Intermediate Hamiltonians for a sum of two powers

In the continuum in three dimensions, H = −∇² + V(r) (ħ = 1, mass ½), with V(r) = r^(5/2) + 15r. Bound the lowest level E with ℓ = 0 and with ℓ = 1, by splitting off a solvable harmonic Hamiltonian H₀ and projecting the rest on N functions. Errors, in brackets, are relative to the kinetic energy.

Bounds are rounded outwards (lower ones down, upper ones up). Errors come from the printed numbers.

Write H = H₀ + W with W > 0. By Cauchy–Schwarz, W ≥ Σ|i⟩(B⁻¹)ᵢⱼ⟨j| for any N functions, where Bᵢⱼ = ⟨i|1/W|j⟩. Bazley takes H₀'s lowest eigenstates, so the levels are bounded below by those of an N×N matrix, but capped at the first level of H₀ that is left out. Ritz's upper bound uses ⟨i|W|j⟩ in place of B⁻¹. Integrals and eigenvalues are enclosed in interval arithmetic, and errors are measured from the middle of a validated node count's interval. The tables give that matrix's lowest eigenvalue, the cap, and the resulting bounds.

For ℓ = 0, 14.64107 < E < 14.64108, with a kinetic energy near 5.08, and the next level is between 26.457 and 26.458, with a kinetic energy near 9.55. The base potential 5.76r² − 221.9 leaves W = 221.9 + 15r − 5.76r² + r^(5/2). H₀'s levels begin −214.7, −205.1 and −195.5, and its first two reduced radial functions are r e^(−6r²/5) and (1 − 8r²/5)r e^(−6r²/5). In the first, ⟨1/W⟩ ≈ 0.00435146, whose inverse 229.808 replaces ⟨W⟩ ≈ 229.833. For N = 2, with normalized functions, B ≈ [[0.0043514638, 0.000040449015], [0.000040449015, 0.0043180207]] and B⁻¹ ≈ [[229.82774, −2.1529090], [−2.1529090, 231.60776]].
N | matrix's lowest | cap | lower | Ritz | lower, next level
1 | 15.108 | −205.1 | −206 (4340%) | 15.14 (9.8%) | −206 (2430%)
2 | 14.7341 | −195.5 | −196 (4150%) | 14.75 (2.1%) | −196 (2330%)
3 | 14.6649 | −185.9 | −186 (3950%) | 14.670 (0.57%) | −186 (2220%)
4 | 14.64881 | −176.3 | −177 (3770%) | 14.6508 (0.19%) | −177 (2130%)
6 | 14.64242 | −157.1 | −158 (3400%) | 14.6431 (0.040%) | −158 (1930%)
The cap sets the lower bound on E at N = 1, 2, 3, 4 and 6.

Lowering the base to 5.76r² − 240 makes W more nearly constant, but lowers the caps. In its lowest state, ⟨1/W⟩ ≈ 0.00403373, whose inverse 247.910 replaces ⟨W⟩ ≈ 247.933. For N = 2, with normalized functions, B ≈ [[0.004033729, 0.00003476328], [0.00003476328, 0.004004949]] and B⁻¹ ≈ [[247.9281, −2.152036], [−2.152036, 249.7097]].
N | matrix's lowest | cap | lower | Ritz | lower, next level
1 | 15.110 | −223.2 | −224 (4700%) | 15.14 (9.8%) | −224 (2620%)
2 | 14.7348 | −213.6 | −214 (4500%) | 14.75 (2.1%) | −214 (2520%)
3 | 14.6652 | −204 | −204 (4300%) | 14.670 (0.57%) | −204 (2410%)
4 | 14.64896 | −194.4 | −195 (4130%) | 14.6508 (0.19%) | −195 (2320%)
6 | 14.64247 | −175.2 | −176 (3750%) | 14.6431 (0.040%) | −176 (2120%)
The cap sets the lower bound on E at N = 1, 2, 3, 4 and 6.
The lowered base gives no better lower bound on E at any N up to 6.

For ℓ = 1, 21.345025 < E < 21.345026, with a kinetic energy near 7.54, and the next level is between 32.04 and 32.05, with a kinetic energy near 11.7. The base potential 6.25r² − 425.3 leaves W = 425.3 + 15r − 6.25r² + r^(5/2). H₀'s levels begin −412.8, −402.8 and −392.8, and its first two reduced radial functions are r²e^(−5r²/4) and (1 − r²)r²e^(−5r²/4). In the first, ⟨1/W⟩ ≈ 0.00230216, whose inverse 434.375 replaces ⟨W⟩ ≈ 434.381. For N = 2, with normalized functions, B ≈ [[0.0023021576, 7.4151700×10⁻⁶], [7.4151700×10⁻⁶, 0.0022996808]] and B⁻¹ ≈ [[434.37964, −1.4006287], [−1.4006287, 434.84747]].
N | matrix's lowest | cap | lower | Ritz | lower, next level
1 | 21.575 | −402.8 | −403 (5630%) | 21.59 (3.2%) | −403 (3720%)
2 | 21.3955 | −392.8 | −393 (5500%) | 21.399 (0.72%) | −393 (3630%)
3 | 21.3561 | −382.8 | −383 (5360%) | 21.358 (0.17%) | −383 (3550%)
4 | 21.34825 | −372.8 | −373 (5230%) | 21.3487 (0.049%) | −373 (3460%)
6 | 21.345489 | −352.8 | −353 (4960%) | 21.34558 (0.0074%) | −353 (3290%)
The cap sets the lower bound on E at N = 1, 2, 3, 4 and 6.

Lowering the base to 6.25r² − 440 makes W more nearly constant, but lowers the caps. In its lowest state, ⟨1/W⟩ ≈ 0.00222680, whose inverse 449.075 replaces ⟨W⟩ ≈ 449.081. For N = 2, with normalized functions, B ≈ [[0.002226798, 6.937377×10⁻⁶], [6.937377×10⁻⁶, 0.002224480]] and B⁻¹ ≈ [[449.0797, −1.400523], [−1.400523, 449.5476]].
N | matrix's lowest | cap | lower | Ritz | lower, next level
1 | 21.575 | −417.5 | −418 (5830%) | 21.59 (3.2%) | −418 (3850%)
2 | 21.3956 | −407.5 | −408 (5690%) | 21.399 (0.72%) | −408 (3760%)
3 | 21.3561 | −397.5 | −398 (5560%) | 21.358 (0.17%) | −398 (3680%)
4 | 21.34827 | −387.5 | −388 (5430%) | 21.3487 (0.049%) | −388 (3590%)
6 | 21.345492 | −367.5 | −368 (5160%) | 21.34558 (0.0074%) | −368 (3420%)
The cap sets the lower bound on E at N = 1, 2, 3, 4 and 6.
The lowered base gives no better lower bound on E at any N up to 6.